Carrying a lower bound's operators from one geometry to the next: the π electrons of the molecule CC#CN=O with its C2–C3 bond stretched to 2.50 Å

The molecule C₃H₃NO (SMILES CC#CN=O, with its heavy atoms numbered from the left), with its C2–C3 bond stretched from 1.22 to 2.50 Å. Bond lengths in Å: C3–N 1.30; N–O 1.22. We keep 4 electrons in 4 atom-centred combinations of RHF/6-31G* orbitals, and freeze the other 32. They are 1 = p(C2), 2 = p(C3), 3 = p(N), 4 = p(O).

Let a_p and b_p remove an up and a down electron from orbital p, and E_pq = a_p†a_q + b_p†b_q. Then H = Σ h_pq E_pq + ½ Σ (pq|rs) (E_pq E_rs − δ_qr E_ps) is defined by these rounded integrals, with h_pq = h_qp and (pq|rs) = (qp|rs) = (rs|pq). Any others are set to zero. That can drop small repulsion integrals, apart from their mean field, which we add to h. With that and the rounding, this H is only a model of the active space. Energies are in millihartree.
h11 = −682, h22 = −1101, h33 = −1458, h44 = −1501, h12 = −28, h13 = 2, h14 = 5, h23 = −134, h24 = −1, h34 = −157
(11|11) = 581, (11|22) = 204, (11|33) = 138, (11|44) = 112, (22|22) = 581, (22|33) = 346, (22|44) = 222, (33|33) = 755, (33|44) = 384, (44|44) = 787
(23|23) = 6, (34|34) = 6
(11|12) = −12, (11|14) = 7, (22|12) = −8, (22|13) = 2, (22|23) = −6, (22|24) = 8, (22|34) = −4, (33|23) = −16, (33|24) = 4, (33|34) = −9, (44|13) = −2, (44|14) = 4, (44|23) = −7, (44|24) = 8, (44|34) = −5

E₀ is the lowest energy of this finite-basis H for 4 electrons with total spin 0. ⟨H⟩ is linear in the moments γ_pq = ⟨E_pq⟩ and Γ(pq|rs) = ⟨E_pq E_rs⟩ − δ_qr γ_ps, the spin-free one- and two-electron reduced density matrices (RDMs). As H is real, we can take the state to be real, with γ_pq = γ_qp and Γ(pq|rs) = Γ(rs|pq) = Γ(qp|sr). Minimizing ⟨H⟩ over all values of the moments that meet a chosen set of necessary conditions is a semidefinite program, and gives a lower bound (the variational 2-RDM method, or bootstrap).

Our operators are the excitations E_pq, the triplet excitations M_pq = √6 b_p†a_q, the singlet pairs S_pq = b_q a_p + b_p a_q, the triplet pairs T_pq = √6 a_q a_p, the hole pairs S† and T†, and c_p = √2 a_p and c†. The square roots only clear fractions. Averaging a state over all directions of its spin leaves γ and Γ unchanged, so we always do so, for trial states too. Then γ and Γ determine the averages of our operators' products. Normal ordering gives
⟨S_pq†S_rs⟩ = Γ(pr|qs) + Γ(ps|qr)
⟨T_pq†T_rs⟩ = Γ(pr|qs) − Γ(ps|qr)
For holes, add 2δ_pq w_rs + 2δ_rs w_pq − δ_ps w_rq − δ_rq w_ps to each Γ(pq|rs), where w = δ − γ.

The N-representability conditions that we impose are:
- Sum rules, two for the number of electrons and one for the total spin: Σ γ_pp = 4, Σ_r Γ(pq|rr) = 3γ_pq and Σ_r Γ(pr|rq) = 0.
- Box bounds: 0 ≤ γ_pp ≤ 2, 0 ≤ Γ(pp|qq) ≤ 4, and any other γ is within ±1 and Γ within ±2.
- ⟨A†A⟩ ≥ 0 for each single operator A above.
- The square O†O has ⟨O†O⟩ ≥ 0 for every real combination O of the operators in a chosen basis, so that their moment matrix ⟨A†B⟩ is positive semidefinite. It has a block for each type of operator, and the constant 1 counts as type E. Complete blocks give the P (S, T), Q (S†, T†) and G (E, M) conditions.

This H is small enough to diagonalize, so we do that first. To make a trial state, we take the main kets of the exact lowest state, and optimize and round their amplitudes. This trial state, which we don't normalize, gives an upper bound. In its kets, pq creates the singlet pair a_p†b_q† + a_q†b_p†, and pp creates a_p†b_p†.
ψ = 50|14 33⟩ − 46|12 44⟩ − 40|12 34⟩ − 38|13 44⟩ + 32|14 23⟩ − 27|22 44⟩ − 26|23 44⟩ − 23|12 33⟩ − 22|22 34⟩ + 19|14 22⟩ + 18|24 33⟩ − 12|33 44⟩ − 9|11 34⟩ − 8|22 33⟩ − 6|11 44⟩ + 6|13 22⟩ − 5|11 33⟩ − 3|11 24⟩
Its energy is U ≈ −3661.805. The orbitals hold 0.89, 0.83, 1.04 and 1.24 electrons. By the gap we mean U minus the lower bound, and by a gain or loss a rise or fall of the lower bound. We also solve with complete blocks beforehand, and use that bound and E₀ to judge our progress and decide when to stop.

We start with an empty basis. The bound is then −4612.

At each step we look for single operators or small groups that would rule out the current minimizer, and shortlist them, mainly by cheap estimates that use ψ. We try each candidate by solving again, and keep the one that raises the bound most per operator. Those that we show or work through are picked afterwards: the winner, and a sample that favours large gains and violations. Choices are made before rounding, and ties or very near ties are broken arbitrarily. Gains, losses and computed bounds follow from the rounded gaps, so a very small gain or loss shows as zero. Moments, matrix entries, weights and other diagnostics are each rounded from unrounded values, so they can disagree in the last digits, or show as zero when small. Numbers are computed in floating point unless they are called proved. Proved bounds are rounded outwards, and the windows between them come from the printed numbers, as do percentages. By the minimizer we mean the optimal moments, taken near their analytic centre if they aren't unique.

Step 1. The gap is 950. We try 22 candidates, and show 5.
The off-diagonal moments that lower the minimizer's energy most, relative to ψ, are γ34 = 1 (0.66 in ψ; coefficient −314 in ⟨H⟩, counting every term with this moment), γ23 = 1 (0.62 in ψ; coefficient −268 in ⟨H⟩) and Γ(23|33) = 2 (0.36 in ψ; coefficient −32 in ⟨H⟩).
Gains from some candidates: E11 and E33 → 86; E11, E33 and E34 → 130; M12, M13 and M14 → 100; M13 and M14 → 28; M23 and M33 → 50.
A larger group can help where its members can't. So when progress is slow, we may also add many of a block's operators at once, and repeatedly drop those that the certificate needs least. Of the groups along the way that are small enough for one step (never over 14) and keep over 15% of the gain that the pruning starts with, we take the one that gains most per operator. Blocks that are hardly violated or lack fewer than four operators are left out. A dash means that the operators added gain too little to be worth pruning, or that pruning left no such group.
block | lowest eigenvalue if complete | missing operators | gain from all | group left by pruning | its gain | per operator
E | −9.4 | 17 | 881 | 1, E23, E32, E33, E34, E43, E44 | 513 | 73
M | −23 | 16 | 797 | M12, M13, M14, M22, M23, M24, M31, M32, M34, M41, M42, M43 | 714 | 60
S | −14 | 10 | 489 | S11, S12, S13, S14, S22, S23, S24, S33, S34, S44 | 489 | 49
S† | −11 | 10 | 403 | S12†, S13†, S14†, S22†, S23†, S24†, S33†, S34†, S44† | 381 | 42
T | −4.7 | 6 | 322 | T12, T13, T14, T23, T24, T34 | 322 | 54
T† | −4.7 | 6 | 322 | T12†, T13†, T14†, T23†, T24†, T34† | 322 | 54
c | −1.2 | 4 | 120 | c1, c2, c3, c4 | 120 | 30
c† | −1.2 | 4 | 44 | – | – | –
We keep the constant, E23, E32, E33, E34, E43 and E44.

In tables, O combines the new operators, and perhaps some already in the basis, so that its square has a negative average at the minimizer.

Steps 2 to 16, showing only what we keep:
step | gap | add | O | ⟨O†O⟩ | in ψ | gain
2 | 437 | E11 | E11 − 0.9 E33 + 0.8 E32 | −3.6 | 0.49 | 122
3 | 315 | E12 | E11 − E12 | −3.7 | 1.1 | 64
4 | 250.9 | E42 | E42 − 0.7 E11 + 0.7 E44 | −5.7 | 0.31 | 60.4
5 | 190.5 | E21 | E11 + 0.9 E21 − 0.8 E32 − 1 | −1.6 | 1.1 | 34.9
6 | 155.6 | E24 | E24 + 0.6 E21 − 0.6 E23 | −1.2 | 0.38 | 42.1
7 | 113.5 | E13 | E13 − 0.8 E43 | −1.8 | 0.70 | 24.6
8 | 88.9 | E14 | E11 + E14 | −3.3 | 1.6 | 13.0
9 | 75.9 | S34†, S44† | S44† + 0.3 S34† | −0.15 | 0.013 | 14.4
10 | 61.5 | S33† | S33† + S44† + 0.7 S34† | −0.71 | 0.33 | 6.8
11 | 54.7 | E31 | E31 + 0.9 E43 − 0.7 E44 | −0.75 | 0.40 | 4.2
12 | 50.5 | E41 | E41 + 0.8 E31 + 0.4 E44 | −0.76 | 0.40 | 6.7
13 | 43.8 | S11, S12 | S11 − 0.4 S12 | −0.17 | 0.063 | 8.8
14 | 35.0 | S14 | S11 + 0.3 S14 | −0.11 | 0.085 | 3.6
15 | 31.4 | S22, S33, S34, S44 | S11 + 0.7 S22 − 0.6 S34 + 0.6 S44 + 0.5 S33 | −3.1 | 0.55 | 12.4
16 | 18.97 | S23 | S22 − 0.9 S23 + 0.7 S33 | −0.47 | 0.14 | 8.78

With 27 operators added, the gap is 10.19. We stop here, and accept this gap against the 4.67 that complete blocks would leave. We try removing each operator in turn, but drop none.

The dual solution is a certificate: it writes ⟨H⟩ as the bound plus nonnegative terms, such as weighted squares. A term's slack is its value in ψ, so the slacks add up to the gap and show where the bound, or ψ, falls short. In a tight certificate, an operator's square can therefore have a large weight only if the operator nearly annihilates ψ. A certificate's split into squares isn't unique, so squares that we quote in different places can come from different splits.

The sum-of-squares certificate for the conditions that we chose, rounded to rational numbers and verified in exact arithmetic, proves E₀ ≥ −3672.00. These are some of its main squares:
weight | operator | slack
336 | E33 + 0.5 E44 − 0.37 E32 − 1.82 + … | 2.9
236 | E44 − 0.44 E43 + 0.32 E11 − 1.32 + … | 3.5
36 | S22 − 0.7 S23 + 0.47 S33 − 0.21 S12 + … | 0.5
14 | S34 − 0.77 S44 − 0.62 S33 + 0.16 S12 + … | 1.0
To see why S22 and S23 go together, note that S22|14 22⟩ = S23|14 23⟩. These kets have amplitudes 19 and 32 in ψ, so they cancel in S22 − 0.59 S23. Its square averages to 0.13 in ψ, against 0.30 for S22 alone.
Note that S34|12 34⟩ = S44|12 44⟩ and S34|14 23⟩ = −0.5 S44|12 44⟩. In ψ, |12 34⟩, |14 23⟩ and |12 44⟩ have amplitudes −40, 32 and −46, so they cancel in S34 − 1.2 S44. Its square averages to 0.39 in ψ, against 1.1 for S34 alone.

With the trial state, we have proved −3672.00 ≤ E₀ ≤ −3661.80, a window of 10.20. Our earlier diagonalization gave E₀ ≈ −3662.22, so the lower bound is off by 9.78 and the upper by 0.42.

The next geometry: the out-of-plane π electrons of the molecule CC#CN=O with its C2–C3 bond stretched to 1.55 Å. We number each geometry's orbitals to match the last as well as we can, by their names, integrals and mean-field density, and carry each operator over by those numbers. H now has these integrals:
h11 = −802, h22 = −1309, h33 = −1553, h44 = −1551, h12 = −106, h13 = 16, h14 = 3, h23 = −140, h24 = 3, h34 = −153
(11|11) = 612, (11|22) = 302, (11|33) = 181, (11|44) = 137, (22|22) = 612, (22|33) = 349, (22|44) = 224, (33|33) = 767, (33|44) = 389, (44|44) = 799
(12|12) = 4, (23|23) = 5, (34|34) = 6
(11|12) = −12, (11|13) = 3, (11|14) = 4, (11|23) = −4, (22|12) = −10, (22|23) = −3, (22|24) = 5, (22|34) = −4, (33|12) = −5, (33|13) = 3, (33|14) = −2, (33|23) = −12, (33|24) = 2, (33|34) = −12, (44|12) = −2, (44|14) = 3, (44|23) = −6, (44|24) = 6, (44|34) = −8

As before, we first diagonalize H, solve with complete blocks, and make a trial state:
ψ = 50|22 34⟩ + 50|22 44⟩ + 34|23 44⟩ + 31|12 34⟩ + 30|12 44⟩ − 28|24 33⟩ − 23|14 33⟩ + 19|13 44⟩ + 19|22 33⟩ + 16|12 33⟩ − 12|14 23⟩ + 11|11 34⟩ − 11|14 22⟩ + 11|33 44⟩ + 7|11 44⟩ + 5|11 33⟩ − 4|13 22⟩ + 3|11 24⟩
Its energy is U ≈ −4099.580, and its correlation energy, counted from the determinant of its most occupied natural orbitals, is 51. The orbitals hold 0.49, 1.26, 0.96 and 1.29 electrons.

With the same 27 operators, the bound is −4114.20 and the gap is 14.62. This is what removing some of them would lose, for the last H and for this one:
operator | loss before | loss now
E13 | 3.97 | 0.57
E14 | 3.39 | 0.60
E21 | 5.29 | 4.43
E32 | 44.7 | 34.7
E33 | 112.5 | 126.1
S44† | 9.54 | 4.71

If a square averages to −v at the minimizer, forcing it up to zero should raise the bound by about kv²/2, where k is its stiffness. A new operator often gains more than that, since it allows other squares too. One extra solve gives the stiffness of every square: 1/k = gᵀ(∇²Φ)⁻¹g, where g is the gradient of that average with respect to the independent moments, and Φ = −μ Σ log det is the interior-point solver's barrier, summed over the blocks and scalar inequalities, at the central path's point with μ = gap/200.

Step 1. The gap is 14.62. We try 22 candidates, and show 10.
Terms with most slack, taking at most one from each block: the square of E33 + 0.87 E44 − 0.42 E32 − 2.18 + … with weight 251 has 3.7; the square of S11 − 0.69 S23 + 0.64 S22 + 0.61 S33 + … with weight 36 has 2.0.
(a) The minimizer has Γ(12|41) = −0.25 (−0.21 in ψ; coefficient 0 in ⟨H⟩) and Γ(12|21) = 0.341 (0.314 in ψ; coefficient 4 in ⟨H⟩). For A = T12, B = T14 and C = T24,
⟨A†A⟩ = Γ(11|22) − Γ(12|21) = 0.067
⟨A†B⟩ = Γ(11|24) − Γ(12|41) = 0.235, ⟨B†B⟩ = Γ(11|44) − Γ(14|41) = 0.63
⟨A†C⟩ = Γ(12|24) − Γ(14|22) = 0.33, ⟨B†C⟩ = Γ(12|44) − Γ(14|42) = 1.15, ⟨C†C⟩ = Γ(22|44) − Γ(24|42) = 2.34
So O = A − 0.7B + 0.2C has ⟨O†O⟩ = −0.050, against 0.029 in ψ.
Adding T12, T14 and T24 would give the enlarged matrix the lowest eigenvalue −0.032, whose eigenvector's square has stiffness 1800, which suggests a gain of 0.92. They gain 0.90.
(b) The minimizer has γ33 = 0.986 (0.957 in ψ) and Γ(33|33) = 0.303 (0.324 in ψ). For A = S33†, B = S34† and C = S23†,
⟨A†A⟩ = 4 − 4γ33 + 2Γ(33|33) = 0.661
⟨A†B⟩ = −2γ34 + 2Γ(33|34) = −0.808, ⟨B†B⟩ = 2 − γ33 − γ44 + Γ(33|44) + Γ(34|43) = 0.99
⟨A†C⟩ = −2γ23 + 2Γ(23|33) = −0.53, ⟨B†C⟩ = −γ24 + Γ(23|34) + Γ(24|33) = 0.45, ⟨C†C⟩ = 2 − γ22 − γ33 + Γ(22|33) + Γ(23|32) = 0.68
So O = A + 0.6B + 0.3C has ⟨O†O⟩ = −0.047, against 0.028 in ψ.
Adding S23† would give eigenvalue −0.036 and stiffness 3700, so we expect 2.4. It gains 1.60.
Gains from other candidates: S13 → 1.65; S24 → 1.06; S12† → 0.37; S14† → 0.35; S22† → 0.31; S22† and S23† → 2.25; T12 and T14 → 0.39; T13†, T23† and T34† → 0.90.
We keep S13, which takes a singlet pair from p(C2) and p(N). Note that S13|14 33⟩ = −0.5 S12|12 34⟩. These kets have amplitudes −23 and 31 in ψ, so they cancel in S13 − 0.37 S12. Its square averages to 0.11 in ψ, against 0.18 for S13 alone. The new certificate has S13 in the square of S11 + 0.77 S13 − 0.51 S12 + 0.22 S44 + …, with weight 24.

Step 2. The gap is 12.97. We try 22 candidates, and show 8.
Slack in each block or other part of the certificate, leaving out any that rounds to zero: E 9.5, S 3.2, S† 0.3.
(a) The minimizer has γ33 = 0.982 (0.957 in ψ) and Γ(33|33) = 0.301 (0.324 in ψ). For A = S33†, B = S34† and C = S23†,
⟨A†A⟩ = 4 − 4γ33 + 2Γ(33|33) = 0.676
⟨A†B⟩ = −2γ34 + 2Γ(33|34) = −0.818, ⟨B†B⟩ = 2 − γ33 − γ44 + Γ(33|44) + Γ(34|43) = 1.00
⟨A†C⟩ = −2γ23 + 2Γ(23|33) = −0.525, ⟨B†C⟩ = −γ24 + Γ(23|34) + Γ(24|33) = 0.44, ⟨C†C⟩ = 2 − γ22 − γ33 + Γ(22|33) + Γ(23|32) = 0.67
So O = A + 0.6B + 0.3C has ⟨O†O⟩ = −0.042, against 0.028 in ψ.
Adding S23† would give eigenvalue −0.035 and stiffness 3200, so we expect 2.0. It gains 1.34.
(b) The minimizer has Γ(12|14) = −0.087 (−0.059 in ψ; coefficient 0 in ⟨H⟩). For A = S11, B = S24, C = S14 and D = S33,
⟨A†A⟩ = 2Γ(11|11) = 0.041
⟨A†B⟩ = 2Γ(12|14) = −0.174, ⟨B†B⟩ = Γ(22|44) + Γ(24|42) = 0.803
⟨A†C⟩ = 2Γ(11|14) = −0.093, ⟨B†C⟩ = Γ(12|44) + Γ(14|42) = 0.606, ⟨C†C⟩ = Γ(11|44) + Γ(14|41) = 0.51
⟨A†D⟩ = 2Γ(13|13) = −0.015, ⟨B†D⟩ = 2Γ(23|43) = 0.37, ⟨C†D⟩ = 2Γ(13|43) = 0.17, ⟨D†D⟩ = 2Γ(33|33) = 0.60
So O = A + 0.8B − 0.6C − 0.3D has ⟨O†O⟩ = −0.063, against 0.023 in ψ.
Adding S24 would give eigenvalue −0.047 and stiffness 440, so we expect 0.49. It gains 0.55.
Gains from other candidates: S13† → 0.84; S24† → 0.23; T12 and T14 → 0.40; T12, T14 and T24 → 0.63; T12, T14 and T34 → 0.46; T13†, T23† and T34† → 0.63.
We keep S23†, which puts a singlet pair into p(C3) and p(N).

Step 3. The gap is 11.63. We try 22 candidates, and show 7.
add | lowest eigenvector of the enlarged matrix | eigenvalue −v | eigenvector's square in ψ | k | kv²/2 | gain
S24 | 0.6 S11 + 0.6 S24 − 0.4 S14 − 0.3 S33 + … | −0.074 | 0.0076 | 330 | 0.90 | 0.90
S12†, S22† | 0.7 S22† + 0.5 S44† + 0.4 S23† + 0.3 S34† + … | −0.073 | 0.010 | 360 | 1.0 | 1.29
S22† | 0.5 S22† + 0.5 S23† + 0.5 S44† + 0.4 S33† + … | −0.040 | 0.022 | 480 | 0.38 | 0.50
S24† | 0.7 S33† − 0.6 S24† − 0.4 S44† + 0.2 S34† + … | −0.042 | 0.011 | 530 | 0.47 | 0.72
T12, T14 | 0.9 T12 − 0.3 T14 | −0.026 | 0.023 | 1700 | 0.57 | 0.46
T13†, T23†, T34† | 0.8 T34† − 0.6 T23† − 0.2 T13† | −0.039 | 0.019 | 1400 | 1.1 | 0.92
T23†, T34† | 0.9 T34† − 0.3 T23† | −0.026 | 0.023 | 1700 | 0.57 | 0.46
We keep S24, which takes a singlet pair from p(C3) and p(O).

Steps 4 and 5, showing only what we keep:
step | gap | add | O | ⟨O†O⟩ | in ψ | gain
4 | 10.73 | S14† | S33† + 0.5 S23† + 0.5 S34† − 0.2 S14† | −0.010 | 0.030 | 0.48
5 | 10.25 | T12, T14, T23, T24 | T12 − 0.4 T14 − 0.3 T23 + 0.2 T24 | −0.030 | 0.019 | 1.20

With 8 operators added, the gap is 9.05. We stop here, and accept this gap against the 3.74 that complete blocks would leave. We try removing each operator in turn, but drop none.

The sum-of-squares certificate for the conditions that we chose, rounded to rational numbers and verified in exact arithmetic, proves E₀ ≥ −4108.64. These are some of its main squares:
weight | operator | slack
251 | E33 + 0.78 E44 + 0.43 E11 − 2.19 + … | 2.3
45 | S33† + 0.63 S34† + 0.4 S23† − 0.12 S14† | 0.5
43 | S33 − 0.73 S34 − 0.63 S23 + 0.41 S44 + … | 0.8
23 | S44 − 0.85 S34 + 0.54 S14 + 0.38 S13 + … | 0.6
The operator S33† + 1.2 S34† puts an electron into the bonding combination of p(N) and p(O), φ3 + 1.2φ4 (where φ_p is orbital p), which already holds 1.89 electrons. So its square averages to only 0.14 in ψ, against 0.82 for S33† alone.

With the trial state, we have proved −4108.64 ≤ E₀ ≤ −4099.57, a window of 9.07, or 18% of ψ's correlation energy. Our earlier diagonalization gave E₀ ≈ −4099.98, so the lower bound is off by 8.66 and the upper by 0.41.

The next geometry: the out-of-plane π electrons of the molecule CC#CN=O with its C2–C3 bond stretched to 1.35 Å. H now has these integrals:
h11 = −921, h22 = −1286, h33 = −1503, h44 = −1501, h12 = −151, h13 = 19, h14 = 2, h23 = −141, h24 = 4, h34 = −155
(11|11) = 625, (11|22) = 335, (11|33) = 193, (11|44) = 145, (22|22) = 625, (22|33) = 348, (22|44) = 224, (33|33) = 766, (33|44) = 390, (44|44) = 802
(12|12) = 6, (23|23) = 5, (34|34) = 6
(11|12) = −11, (11|13) = 3, (11|14) = 4, (11|23) = −5, (22|12) = −10, (22|23) = −4, (22|24) = 4, (22|34) = −4, (33|12) = −6, (33|13) = 5, (33|14) = −2, (33|23) = −12, (33|24) = 2, (33|34) = −12, (44|12) = −2, (44|14) = 3, (44|23) = −5, (44|24) = 5, (44|34) = −9

As before, we first diagonalize H, solve with complete blocks, and make a trial state:
ψ = 50|22 34⟩ + 46|22 44⟩ + 45|12 34⟩ + 40|12 44⟩ − 26|14 33⟩ + 24|11 34⟩ + 23|12 33⟩ + 23|23 44⟩ − 22|24 33⟩ + 21|13 44⟩ + 20|22 33⟩ + 16|11 44⟩ − 14|14 22⟩ − 13|14 23⟩ + 12|11 33⟩ + 6|11 24⟩ + 6|33 44⟩ − 5|13 22⟩ + 3|11 23⟩
Its energy is U ≈ −4075.062, and its correlation energy, counted from the determinant of its most occupied natural orbitals, is 63. The orbitals hold 0.73, 1.14, 0.93 and 1.20 electrons.

With the same 35 operators, the bound is −4082.65 and the gap is 7.59. This is what removing some of them would lose, for the last H and for this one:
operator | loss before | loss now
E32 | 8.82 | 8.81
E43 | 1.86 | 1.41
S11 | 12.31 | 19.38
S13 | 0.60 | 1.31
S44 | 3.03 | 2.00
S44† | 4.54 | 2.26
T14 | 0.93 | 1.31

We add nothing here, and accept this gap against the 3.27 that complete blocks would leave. We try removing each operator in turn, but drop none.

The sum-of-squares certificate for the conditions that we chose, rounded to rational numbers and verified in exact arithmetic, proves E₀ ≥ −4082.66. These are some of its main squares:
weight | operator | slack
254 | E44 + 0.78 E33 + 0.55 E11 − 2.29 + … | 1.3
170 | E11 + 0.51 E21 − 0.25 E12 − 1 + … | 0.8
52 | S33 − 0.63 S34 − 0.53 S23 + 0.31 S44 + … | 0.6
31 | S44 − 0.79 S34 + 0.39 S14 + 0.35 S23 + … | 0.6
Note that E11|12 34⟩ = |12 34⟩. So this ket of ψ is annihilated by E11 − 1. Its square averages to 0.38 in ψ, against 0.84 for E11 alone.

With the trial state, we have proved −4082.66 ≤ E₀ ≤ −4075.06, a window of 7.60, or 12% of ψ's correlation energy. Our earlier diagonalization gave E₀ ≈ −4075.16, so the lower bound is off by 7.50 and the upper by 0.10.

Here is a summary, with the gap that each H has if we give it the final basis, or complete blocks:
C2–C3 in Å | gap at first | added | dropped | kept | gap then | with the final basis | with complete blocks
2.5 | 950 | 27 | 0 | 27 | 10.19 | 8.51 | 4.67
1.55 | 14.62 | 8 | 0 | 35 | 9.05 | 9.05 | 3.74
1.35 | 7.59 | 0 | 0 | 35 | 7.59 | 7.59 | 3.27